²⁰F in Elliott's model with pairing: Casimir bounds

²⁰F is modelled as one proton and three neutrons in the sd shell, a finite basis of six oscillator orbitals, outside ¹⁶O. In MeV,
H = −0.02 Q·Q − 0.2 P,
where Q = Σ √(16π/5) r²Y₂ is Elliott's quadrupole operator within the shell (oscillator length 1), and P is isovector pairing, which has the eigenvalue 6 on one fully coherent L = S = 0 pair. Bound the ground-state energy E.

After allowing for any numerical error, bounds are rounded outwards (lower ones down, upper ones up). Gaps come from the printed numbers.

E is at least the sum of the terms' separate minima, which group theory bounds. Q·Q = 4C − 3L(L + 1) ≤ 4C, with the SU(3) Casimir C = λ² + μ² + λμ + 3λ + 3μ. The orbital symmetry is a Young diagram of 4 boxes, with at most four columns (for the four spin–isospin states), the first two holding at least 3. Its greatest C comes from giving its rows to orbitals (n_z, n_x, n_y) in an extreme order, with λ = Σ(n_z − n_x) and μ = Σ(n_x − n_y). For [3 1],
3·(2,0,0) + (1,1,0) = (7, 1, 0), so (λ, μ) = (6, 1) and C = 64.
The four diagrams are:
diagram | quanta | (λ, μ) | C | −0.08 C
[3 1] | (7, 1, 0) | (6, 1) | 64 | −5.12
[2 2] | 2·(2,0,0) + 2·(1,1,0) = (6, 2, 0) | (4, 2) | 46 | −3.68
[2 1 1] | 2·(2,0,0) + (1,1,0) + (1,0,1) = (6, 1, 1) | (5, 0) | 40 | −3.2
[1 1 1 1] | (2,0,0) + (1,1,0) + (1,0,1) + (0,2,0) = (4, 3, 1) | (1, 2) | 16 | −1.28

The SO(5) quasi-spin Casimir gives P = (4 − v)(26 − v)/8 + [t(t + 1) − T(T + 1)]/2, when v nucleons of isospin t are unpaired. For T ≥ 1, its greatest values are 10 at (v, t, T) = (0, 0, 2), 6 at (2, 1, 1), 5 at (2, 0, 1), 4 at (2, 1, 2) and 0 at (4, 1, 1). Together, E ≥ −5.12 − 0.2·10 = −7.12 MeV.

The density-matrix conditions DQG (⟨O†O⟩ ≥ 0 for O quadratic in the nucleon operators) and T1, T2 (⟨O†O + OO†⟩ ≥ 0 for cubic O), averaged over isospin with ⟨T²⟩ ≥ 2, treat the terms together. The caps Q·Q ≤ 256 and P ≤ 10 can be added to them. Gaps to the best upper bound are shares of the quadrupole energy's cap, 5.12 MeV, and the relaxations' means are uncertified.
method | bound | gap | ⟨Q·Q⟩ | ⟨P⟩ | time
separate minima | ≥ −7.12 | 31% | – | – | –
DQG | ≥ −8.27 | 53% | 295.49 | 11.77 | 80 ms
DQG, caps | ≥ −7.12 | 31% | 256.00 | 10.00 | 70 ms
DQG, T1, T2 | ≥ −7.95 | 47% | 297.28 | 9.98 | 0.8 s
DQG, T1, T2, caps | ≥ −7.12 | 31% | 256.00 | 10.00 | 0.7 s
Hartree–Fock | ≤ −4.61 | – | 216.07 | 1.49 | 0.2 s
diagonalization | ≤ −5.55 | – | 243.21 | 3.44 | 20 ms

The DQG optimum exceeds Q·Q's cap by 39.49 and P's cap by 1.77. Adding one cap alone raises its bound to −7.53 for Q·Q and −8.07 for P. With T1 and T2, the optimum exceeds Q·Q's cap by 41.28. Bounding only the mean of T² admits states of lower isospin, for which these caps needn't hold. In the best trial state, the terms fall short of their caps by 0.02·(256 − 243.21) ≈ 0.26 MeV (Q·Q) and 0.2·(10 − 3.44) ≈ 1.31 MeV (P). In all, −7.12 ≤ E ≤ −5.55 MeV. Since no other term can pass its cap, the ground state has ⟨Q·Q⟩ ≥ (5.55 − 0.2·10)/0.02 ≥ 177.